Boundary terms in a cluster bound for the extended Hubbard model of poly(1,3-cyclobutadienylene methine)

An infinite chain of C5H3 units is modelled by one π orbital on each of the sites A, B, C, D, E (carbon). Each cell's bonds, with the far end's cell offset in brackets, are of two types:
  α: A–B, A–D, B–C, C–D, with t = 2.4
  β: C–E, E–A(1), with t = 2.2
Coordination numbers are 3 for A and C, and 2 for B, D and E.

  H = Σ_bonds [−t T_ij + V q_i q_j] + Σ_sites (U/2) q_i²,

with T_ij = Σ_σ (c†_iσ c_jσ + h.c.) and q_i = n_i − 1. Here V = 3 and U = 10. Energies are in eV. There are n = 9/10 electrons per site, or 9/2 per cell (the neutral chain has 5 per cell, so it is doped), and e is the ground-state energy per site.

Take the cluster A0 B0 C0 D0 E0 A1, with sites numbered 1 to 6 in that order. Sites are named by position, so B1 is site B of cell 1. Which equalities between the means of equivalent operators raise its lower bound on e most, once the weights of H's own terms are optimized?

Bounds are rounded outwards (lower ones down, upper ones up). Gaps and percentages come from the printed numbers.

Averaging a ground state over the lattice's symmetries keeps its energy and gives equivalent terms equal means. The equivalent sites are A ~ C and B ~ D. So if a cluster operator h has the same total coefficient, for each type of term, as one cell of H − μ Σ q_i, then 5e + 0.5μ = ⟨h⟩, which is at least the lowest level λ of h over all sectors of particle number and Sᶻ. Each bound has its own best μ, and a cluster's means refer to a mixture of the lowest states of h with the right density. The cluster has the bonds α 12 14 23 34, β 35 56. Equal weights give
  h = −2.4(T_12 + T_14 + T_23 + T_34) − 2.2(T_35 + T_56) + (10/3)(q_1² + q_3² + q_6²) + 5(q_2² + q_4² + q_5²) + 3(q_1 q_2 + q_1 q_4 + q_2 q_3 + q_3 q_4 + q_3 q_5 + q_5 q_6) − μ[(2/3)(q_1 + q_3 + q_6) + (q_2 + q_4 + q_5)],
and e ≥ −1.6798 at μ ≈ −2.82. The largest sector has 400 states. Some of the means that should agree are (uncertified)
  q_1² 0.300, q_3² 0.335, q_6² 0.226;
  T_12 1.005, T_23 0.792;
  q_1 q_2 −0.160, q_2 q_3 −0.134;
  T_35 0.973, T_56 1.382;
  q_3 q_5 −0.152, q_5 q_6 −0.177;
  q_1 0.085, q_3 0.106, q_6 0.003.
The optimized weights, at μ = −3.11, round to
  h = −3.44(T_12 + T_14)/2 − 6.16(T_23 + T_34)/2 − 3.28 T_35 − 1.12 T_56 + 1.19 q_1² + 7.88 q_3² + 0.93 q_6² + 10(q_2² + q_4²)/2 + 5 q_5² + 2.45(q_1 q_2 + q_1 q_4)/2 + 9.55(q_2 q_3 + q_3 q_4)/2 + 4.17 q_3 q_5 + 1.83 q_5 q_6 + 0.8 q_1 + 4.92 q_3 + 0.5 q_6 + 6.22(q_2 + q_4)/2 + 3.11 q_5.
With 0, 1, 2, … electrons the lowest levels are about 27.45, 8.11, −2.09, −6.28, −8.75, −9.294, −9.296, −7.73, −3.90, 3.72, 12.42, 29.95, 58.55. The proved minimum gives e ≥ [−9.2965 + 3.11 × 0.5]/5 = −1.5483. A separate certificate, not shown, has less rounded coefficients, and its own minimum over all particle numbers gives −1.5480.

Upper bounds come from trial states. Uncorrelated sites, filled at random so as to minimize just the on-site terms, have energy 0.536. A Hartree–Fock state in a doubled cell (local spins up to 0.37, a net spin of 0.07 per site, densities that differ by up to 0.18 on equivalent sites) gives e ≤ −1.1377. Matrix-product states of bond dimension 16, 40 and 100 give e ≤ −1.3469, −1.3636 and −1.3657. A gap is the distance from a lower bound to −1.3657, relative to the energy 0.536 + 1.3657 = 1.9017 gained over the uncorrelated sites.

If operators F and G are equivalent in the lattice, a multiple of F − G may be added to h, and the best one forces ⟨F⟩ = ⟨G⟩. Below, operators are averaged over the permutations generated by (2 4). We write S_i for the spin at i, X_ij = Σ_σ (c†_iσ c_jσ + h.c.)(n_i,−σ − ½), S_ij = ½ c†_i σ c_j + h.c. (σ being the Pauli matrices) and R_kij = c†_k↑ c†_k↓ (c_i↓ c_j↑ + c_j↓ c_i↑) + h.c. For the five types of operator whose means disagree most, among simple ones on up to three orbitals, imposing just the most violated relation gives
  S_1·S_24 − S_3·S_24, with mean 0.084: e ≥ −1.5402;
  X_65 − X_35, with mean 0.062: e ≥ −1.5437;
  X_53 − X_56, with mean 0.059: e ≥ −1.5449;
  S_2·S_3 − S_1·S_2, with mean 0.053: e ≥ −1.5394;
  S_6·S_35 − S_3·S_56, with mean 0.047: e ≥ −1.5402.
Each step below makes such trials and keeps the best, reoptimizing all coefficients. An arrow is a translation, and ~ another symmetry.
step | F | G | their sites | ⟨F⟩, ⟨G⟩ before | both after | lower bound | its rise as a share of the starting gap
1 | S_2·S_3 | S_1·S_2 | B0 C0 ~ A0 B0 | −0.171, −0.224 | −0.188 | −1.5394 | 4.7%
2 | S_6·S_35 | S_3·S_56 | A1 C0 E0 ~ C0 E0 A1 | −0.085, −0.129 | −0.110 | −1.5326 | 3.7%
3 | S_1·S_23 | S_3·S_12 | A0 B0 C0 ~ C0 A0 B0 | −0.063, −0.086 | −0.074 | −1.5284 | 2.3%
4 | q_2 T_14 | q_2 T_34 | B0 A0 D0 ~ B0 C0 D0 | 0.001, −0.017 | −0.008 | −1.5272 | 0.7%
5 | S_1·S_24 | S_3·S_24 | A0 B0 D0 ~ C0 B0 D0 | −0.071, −0.091 | −0.082 | −1.5261 | 0.6%
6 | R_356 | R_635 | C0 E0 A1 ~ A1 C0 E0 | 0.079, 0.051 | 0.068 | −1.5254 | 0.4%
7 | X_53 | X_56 | E0 C0 ~ E0 A1 | −0.087, −0.105 | −0.093 | −1.5245 | 0.5%
8 | q_6 T_35 | q_3 T_56 | A1 C0 E0 ~ C0 E0 A1 | −0.233, −0.247 | −0.244 | −1.5242 | 0.2%
9 | q_2² T_14 | q_2² T_34 | B0 A0 D0 ~ B0 C0 D0 | 0.100, 0.095 | 0.100 | −1.5239 | 0.2%

At step 2 the largest mismatch, 0.061 between X_53 and X_56, would have gained 0.0032, against 0.0068 for the one kept.

Optimizing the weights of H's terms imposes 8 relations and gives −1.5480. Whole families, with P_ij = c†_i↑ c†_i↓ c_j↓ c_j↑ + h.c. and Y_ij = Σ_σ (c†_iσ c_jσ + h.c.)(n_i,−σ − n_j,−σ)², add to that:
family | more relations | lower bound | share of that gap closed
+ S_k·S_ij | 4 | −1.5297 | 10%
+ X_ij | 6 | −1.5357 | 6.7%
+ S_i·S_j | 2 | −1.5394 | 4.7%
+ q_i q_j² | 6 | −1.5396 | 4.6%
+ q_k² S_i·S_j | 4 | −1.5415 | 3.6%
+ q_k S_i·S_j | 4 | −1.5435 | 2.5%
+ Y_ij | 2 | −1.5438 | 2.3%
+ q_k² T_ij | 4 | −1.5443 | 2.0%
+ q_k T_ij | 4 | −1.5459 | 1.2%
+ P_ij | 2 | −1.5468 | 0.7%
+ q_i² q_j² | 2 | −1.5474 | 0.3%
+ R_kij | 4 | −1.5475 | 0.3%
+ the families on up to two orbitals together | 20 | −1.5266 | 12%
+ the families on up to three orbitals together | 45 | −1.5219 | 14%
The first eight families' largest mismatches at the optimized weights are S_1·S_24 −0.009 against S_3·S_24 −0.093; X_65 −0.049 against X_35 −0.111; S_2·S_3 −0.171 against S_1·S_2 −0.224; q_5 q_3² −0.007 against q_5 q_6² −0.032; q_2² S_3·S_4 −0.009 against q_2² S_1·S_4 −0.028; q_6 S_3·S_5 0.079 against q_3 S_5·S_6 0.059; Y_12 0.668 against Y_23 0.625; q_3² T_24 0.022 against q_1² T_24 −0.001.
The family q_k q_i q_j, with one relation, gains next to nothing alone and has no row. The last row took 2 s from a warm start, and the nine chosen relations reach 92% of its gain over their starting point.

The gap 0.1562 of the best bound splits among the terms of H by the difference of their uncertified means:
term | coefficient per site | mean in the bound | in the best trial state | part of the gap
q_i² on A and C | 2 | 0.377 | 0.354 | −0.046
q_i² on B and D | 2 | 0.227 | 0.215 | −0.024
q_i² on E | 1 | 0.347 | 0.325 | −0.022
T_ij on α bonds | −1.92 | 0.863 | 0.824 | 0.075
q_i q_j on α bonds | 2.4 | −0.090 | −0.080 | 0.024
T_ij on β bonds | −0.88 | 1.173 | 1.044 | 0.114
q_i q_j on β bonds | 1.2 | −0.142 | −0.113 | 0.035

Result: −1.5219 ≤ e ≤ −1.3657 eV, a gap of 8.2%. The lower bound comes from adding the families on up to three orbitals together, by a separate certificate that is not shown. The best mean-field energy found, −1.1377, is too high by 0.2280 to 0.3842.